Order of two Bloch levels at Y in an orthorhombic lattice with space group Pmn2₁

A particle in the infinite continuum has H = −∇² + V, with

V = 0.2 C₁ − 0.3 C₂ − 0.2 C₃ − 0.2 C₄
C₁ = cos y
C₂ = cos x sin y
C₃ = sin y sin z
C₄ = cos x cos z

The coordinates are the phases bᵢ·r of the cell's reciprocal basis, so ∇² = ∂x² + 0.75∂y² + 1.25∂z², with energies in units of ħ²b₁²/2m. Reciprocal vectors G = (h, j, l) have integer entries, and |G|² = h² + 0.75j² + 1.25l².

At Bloch vector k = (0, 1/2, 0), sector A is odd under (x, y, z) → (−x + π, −y, z + π) and (x + π, −y, z + π). Sector B is even under (−x, y, z) and (x + π, −y, z + π). Bound their lowest levels, E_A and E_B, and Δ = E_B − E_A.

Bounds are rounded outwards (lower ones down, upper ones up). Percentages and bounds on Δ come from the printed numbers.

Term by term V ≥ −(0.2×1 + 0.3×1 + 0.2×1 + 0.2×1) = −0.9, and subdividing the cell proves V ≥ v = −0.627.

Sector A has symmetrized waves of kinetic energy 0.1875, 1.1875, 1.4375, …, of which 13 are needed.

function | kinetic energy t | mean square
f₁ = sin(y/2) | 0.1875 | 1/2
f₂ = cos x cos(y/2) | 1.1875 | 1/4
f₃ = cos(y/2) cos z | 1.4375 | 1/4
f₄ = cos(y/2) sin z | 1.4375 | 1/4
f₅ = sin(3y/2) | 1.6875 | 1/2
f₆ = cos x sin(y/2) sin z | 2.4375 | 1/8
f₇ = cos x sin(y/2) cos z | 2.4375 | 1/8
f₈ = cos x cos(3y/2) | 2.6875 | 1/4
f₉ = cos(3y/2) sin z | 2.9375 | 1/4
f₁₀ = cos x sin(3y/2) sin z | 3.9375 | 1/8
f₁₁ = cos 2x sin(y/2) | 4.1875 | 1/4
f₁₂ = cos 2x cos(y/2) cos z | 5.4375 | 1/8
f₁₃ = cos 2x sin(3y/2) | 5.6875 | 1/4

C₁f₁ = −(1/2) f₁ + (1/2) f₅
C₂f₁ = (1/2) f₂ − (1/2) f₈
C₃f₁ = (1/2) f₄ − (1/2) f₉
C₄f₁ = f₇
Vf₁ = −0.1 f₁ − 0.15 f₂ − 0.1 f₄ + 0.1 f₅ − 0.2 f₇ + 0.15 f₈ + 0.1 f₉
C₁f₂ = (1/2) f₂ + (1/2) f₈
C₂f₂ = (1/4) f₁ + (1/4) f₅ + (1/4) f₁₁ + (1/4) f₁₃
C₃f₂ = (1/2) f₆ + (1/2) f₁₀
C₄f₂ = (1/2) f₃ + (1/2) f₁₂
Vf₂ = −0.075 f₁ + 0.1 f₂ − 0.1 f₃ − 0.075 f₅ − 0.1 f₆ + 0.1 f₈ − 0.1 f₁₀ − 0.075 f₁₁ − 0.1 f₁₂ − 0.075 f₁₃

So f₁ has energy θ = 0.1875 − 0.1 = 0.0875, and squared couplings (after normalization) w₂ = 0.15²/2 = 0.01125, w₄ = 0.1²/2 = 0.005, w₅ = 0.1² = 0.01, w₇ = 0.2²/4 = 0.01, w₈ = 0.15²/2 = 0.01125 and w₉ = 0.1²/2 = 0.005. Orthogonal to f₁ and f₂, H ≥ t + v ≥ 1.4375 − 0.627 = 0.8105. So E = 0.049 is a lower bound if the Schur complement of H − E on f₁ and f₂ is nonnegative. Each other function lowers that by at most the product of its couplings over t + v − E, which leaves 1/2 × [[a, b], [b, c]], with
a = 0.0385 − 0.005/0.7615 − 0.01/1.0115 − 0.01/1.7615 − 0.01125/2.0115 − 0.005/2.2615 ≥ 0.00856
c = 0.61925 − 0.005/0.7615 − 0.005625/1.0115 − 0.0025/1.7615 − 0.005/2.0115 − 0.0025/3.2615 − 0.0028125/3.5115 − 0.0025/4.7615 − 0.0028125/5.0115 ≥ 0.60056
|b| = |−0.075 + 0.0075/1.0115 − 0.0075/2.0115| ≤ 0.07132
As a > 0 and ac ≥ b², E_A ≥ 0.049. From above, f₁ + u f₂ has energy (0.0875 − 0.15 u + 0.64375 u²)/(1 + 0.5 u²), and u = 0.12 gives E_A ≤ 0.0783.

Sector B starts at t = 0.1875, 1.1875, 1.4375, …, of which 13 are needed.

function | t | mean square
g₁ = cos(y/2) | 0.1875 | 1/2
g₂ = cos x sin(y/2) | 1.1875 | 1/4
g₃ = sin(y/2) sin z | 1.4375 | 1/4
g₄ = sin(y/2) cos z | 1.4375 | 1/4
g₅ = cos(3y/2) | 1.6875 | 1/2
g₆ = cos x cos(y/2) cos z | 2.4375 | 1/8
g₇ = cos x cos(y/2) sin z | 2.4375 | 1/8
g₈ = cos x sin(3y/2) | 2.6875 | 1/4
g₉ = sin(3y/2) sin z | 2.9375 | 1/4
g₁₀ = cos x cos(3y/2) sin z | 3.9375 | 1/8
g₁₁ = cos 2x cos(y/2) | 4.1875 | 1/4
g₁₂ = cos 2x sin(y/2) cos z | 5.4375 | 1/8
g₁₃ = cos 2x cos(3y/2) | 5.6875 | 1/4

C₁g₁ = (1/2) g₁ + (1/2) g₅
C₂g₁ = (1/2) g₂ + (1/2) g₈
C₃g₁ = (1/2) g₃ + (1/2) g₉
C₄g₁ = g₆
Vg₁ = 0.1 g₁ − 0.15 g₂ − 0.1 g₃ + 0.1 g₅ − 0.2 g₆ − 0.15 g₈ − 0.1 g₉
C₁g₂ = −(1/2) g₂ + (1/2) g₈
C₂g₂ = (1/4) g₁ − (1/4) g₅ + (1/4) g₁₁ − (1/4) g₁₃
C₃g₂ = (1/2) g₇ − (1/2) g₁₀
C₄g₂ = (1/2) g₄ + (1/2) g₁₂
Vg₂ = −0.075 g₁ − 0.1 g₂ − 0.1 g₄ + 0.075 g₅ − 0.1 g₇ + 0.1 g₈ + 0.1 g₁₀ − 0.075 g₁₁ − 0.1 g₁₂ + 0.075 g₁₃

Here θ = 0.1875 + 0.1 = 0.2875, and w₂ = 0.15²/2 = 0.01125, w₃ = 0.1²/2 = 0.005, w₅ = 0.1² = 0.01, w₆ = 0.2²/4 = 0.01, w₈ = 0.15²/2 = 0.01125 and w₉ = 0.1²/2 = 0.005. Keeping g₁ and g₂, with E = 0.2358 below 1.4375 − 0.627:
a = 0.0517 − 0.005/0.5747 − 0.01/0.8247 − 0.01/1.5747 − 0.01125/1.8247 − 0.005/2.0747 ≥ 0.01594
c = 0.42585 − 0.005/0.5747 − 0.005625/0.8247 − 0.0025/1.5747 − 0.005/1.8247 − 0.0025/3.0747 − 0.0028125/3.3247 − 0.0025/4.5747 − 0.0028125/4.8247 ≥ 0.40321
|b| = |−0.075 − 0.0075/0.8247 + 0.0075/1.8247| ≤ 0.07999
As a > 0 and ac ≥ b², E_B ≥ 0.2358. From above, g₁ + u g₂ has energy (0.2875 − 0.15 u + 0.54375 u²)/(1 + 0.5 u²), and u = 0.18 gives E_B ≤ 0.2737.

So far 0.1575 ≤ Δ ≤ 0.2247, which already puts A lower. Now let P project on a sector's n functions of least kinetic energy, listed above or not. Ritz's upper bound ignores the rest. Schur's lower bound keeps the couplings to them, but lowers V to −0.627 among them. Aronszajn's lowers W = V + 0.627 ≥ 0 to WP(PWP)⁻¹PW, and also bounds the second level, which Temple's inequality needs.

sector | n | Ritz (upper) | Schur | Aronszajn | Temple | (upper − best lower)/splitting | time
A | 1 | 0.088 | 0.036 | 0.040 | −0.016 | 25% | 6 ms
A | 4 | 0.075 | 0.052 | 0.053 | 0.036 | 12% | 6 ms
A | 10 | 0.05862 | 0.05843 | 0.05843 | 0.05795 | 0.10% | 6 ms
A | 22 | 0.058480 | 0.058454 | 0.058455 | 0.058345 | 0.013% | 7 ms
A | 51 | 0.05845680 | 0.05845676 | 0.05845677 | 0.05845656 | 1.6×10⁻⁵% | 12 ms
B | 1 | 0.288 | 0.219 | 0.224 | 0.119 | 34% | 5 ms
B | 4 | 0.269 | 0.238 | 0.240 | 0.217 | 15% | 5 ms
B | 10 | 0.24974 | 0.24935 | 0.24936 | 0.24793 | 0.20% | 6 ms
B | 22 | 0.249429 | 0.249402 | 0.249402 | 0.249233 | 0.014% | 7 ms
B | 51 | 0.24940489 | 0.24940484 | 0.24940484 | 0.24940430 | 2.6×10⁻⁵% | 11 ms

Hence 0.19094804 ≤ Δ ≤ 0.19094812, and A is lower. Among all the levels at this k (uncertified), E_A is band 1 and E_B is band 2.

First-order perturbation theory gives Δ = 0.2. Second order gives 0.0875 − 0.01125/1 − 0.005/1.25 − 0.01/1.5 − 0.01/2.25 − 0.01125/2.5 − 0.005/2.75 ≈ 0.0548 for A, which is provably too low, by about 1.9% of |Δ|. For B it gives 0.2875 − 0.01125/1 − 0.005/1.25 − 0.01/1.5 − 0.01/2.25 − 0.01125/2.5 − 0.005/2.75 ≈ 0.2548, which is provably too high, by about 2.8% of |Δ|.

Against E_A ≈ 0.0584568, at n = 10 the Ritz value, 0.0586137, is 0.0001569 too high and the Schur bound, 0.0584307, is 0.0000261 too low. The omitted part of the state has mean kinetic energy 4.7 and mean potential 0.02 (uncertified), where the bound assumes −0.627. Giving every omitted function the least of their kinetic energies, 3.9375, makes the Schur bound 0.0583757, which multiplies its error by 3.1. Using the floor −0.9 instead makes the Schur bound 0.0584171, which multiplies its error by 1.5.